Delsarte–Yudin bounds for 10 particles on a circle with the double-Gaussian potential exp(−4r²) − 0.5 exp(−12r²)

N = 10 classical particles lie on the unit circle in ℝ², and r is the chord between two. The energy E sums exp(−4r²) − 0.5 exp(−12r²) over all 45 pairs, and E₀ is its minimum. Particles may coincide.

Bounds are rounded outwards (lower ones down, upper ones up). Gaps and the slack on the trial come from the printed bounds.

Write exp(−4r²) − 0.5 exp(−12r²) as f(t), with t = x·y = 1 − r²/2. For a pair at the angle θ put P_k(t) = cos kθ. By the addition theorem, each structure factor S_k = 1 + (1/5) Σ_pairs P_k(t) is a sum of squares. For h = Σ c_k P_k,
E = 50 c₀ − 5 h(1) + Σ_pairs (f − h) + 5 Σ_(k≥1) c_k S_k,
so E₀ ≥ 50 c₀ − 5 h(1) if h ≤ f and c₁, c₂, … ≥ 0. Numerically f = 0.102 + 0.188 P₁ + 0.145 P₂ + 0.0908 P₃ + 0.0427 P₄ + 0.00920 P₅ − 0.00894 P₆ − 0.0156 P₇ − 0.0156 P₈ + … The negative P₆ term rules out h = f.

Linear programs find h, and interval arithmetic proves h ≤ f. The dual optimum (uncertified) gives a particle w partners at each contact point t, and its first negative S_k shows the least degree worth trying next.
degree | t (w) with w ≥ 0.01 | f(t) | lower bound | next S_k ≤ −0.002 (k ≤ 30) | seconds
1 | −0.111 (9) | 0.0001 | 0.006 | S₂ = −7.8 | 0.05
2 | −1 (3.2), 0.375 (5.8) | 1×10⁻⁷, 0.007 | 0.19 | S₃ = −7.5 | 0.04
3 | −0.73 (4.8), 0.587 (4.2) | 1×10⁻⁶, 0.037 | 0.77 | S₄ = −7.1 | 0.04
4 | −1 (1.9), −0.36 (3.8), 0.694 (3.3) | 1×10⁻⁷, 2×10⁻⁵, 0.086 | 1.416 | S₅ = −6.7 | 0.06
5 | −0.888 (3), −0.153 (2.9), 0.675 (2.7), 1 (0.29) | 3×10⁻⁷, 0.0001, 0.074, 0.5 | 1.747 | S₆ = −2.7 | 0.05
7 | −1 (0.7), −0.841 (2.4), −0.178 (2.7), 0.638 (2.8), 1 (0.4) | 1×10⁻⁷, 4×10⁻⁷, 8×10⁻⁵, 0.055, 0.5 | 1.772 | S₉ = −3.2 | 0.06
9 | −0.923 (2.3), −0.711 (0.8), −0.179 (2.7), 0.635 (2.8), 1 (0.41) | 2×10⁻⁷, 1×10⁻⁶, 8×10⁻⁵, 0.054, 0.5 | 1.773 | S₁₀ = −1.9 | 0.09
12 | −0.901 (2.9), −0.223 (2.9), 0.623 (2.9), 1 (0.43) | 2×10⁻⁷, 6×10⁻⁵, 0.049, 0.5 | 1.774 | – | 0.07

The best of 300 descents puts the particles on 8 sites, to within r = 0.02: 2 sites holding 2 and 6 sites holding 1. Between sites t runs from −0.991 to 0.757. Its S_k start 0.12, 0.066, 0.0042, 0.064, 0.46, 1.3, 2.4, 3.9. Its verified energy gives 1.774 ≤ E₀ ≤ 2.061. Relative to the upper bound, the gap is 100% at degree 1, 91% at 2, 63% at 3, 31% at 4, 15% at 5, 14% at 7, 14% at 9 and 14% at 12.

A short certificate is exactly
h = 0.08489 + 0.1599 P₁ + 0.125 P₂ + 0.0795 P₃ + 0.0388 P₄ + 0.0119 P₅,
with h ≤ f proved on 11 subintervals. It has h(1) = 0.49999 against f(1) = 0.5, so E₀ ≥ 1.744. Its slack on the trial is 0.317. From unrounded values, the S_k supply 57.6% of that, including S₁ (31.4%), S₂ (13.1%), S₄ (3.9%) and S₅ (8.7%). The table shares out the rest, assigning the trial's pairs to the nearest local minimum of f − h.
t | P₁, P₂, P₃, P₄, P₅ | f | h | pairs | share of slack
−0.888 | −0.888, 0.577, −0.137, −0.334, 0.73 | 3×10⁻⁷ | −0.00012 | 18 | 11.1%
−0.151 | −0.151, −0.954, 0.439, 0.822, −0.687 | 0.00010 | 0.00007 | 12 | 10.6%
0.674 | 0.674, −0.091, −0.797, −0.983, −0.528 | 0.07348 | 0.07341 | 13 | 20.7%
1 | 1, 1, 1, 1, 1 | 0.50000 | 0.49999 | 2 | under 0.1%

The same h gives E₀ ≥ 0.042445N² − 0.249995N for every N.
N | lower | trial's sites × occupancy | upper
8 | 0.7165 | 8×1 | 0.7674
9 | 1.188 | 9×1 | 1.381
10 | 1.744 | 2×2 + 6×1 | 2.061
11 | 2.385 | 4×2 + 3×1 | 2.741
12 | 3.112 | 5×2 + 2×1 | 3.407

Must particles come close? If all pairs have r ≥ r₀, h ≤ f is only needed there, and degree 30 gives E ≥ 1.845 for r₀ = 0.1, E ≥ 1.978 for r₀ = 0.2 and E ≥ 2.074 for r₀ = 0.3. The last exceeds the upper bound, so every ground state has a pair with r < 0.3.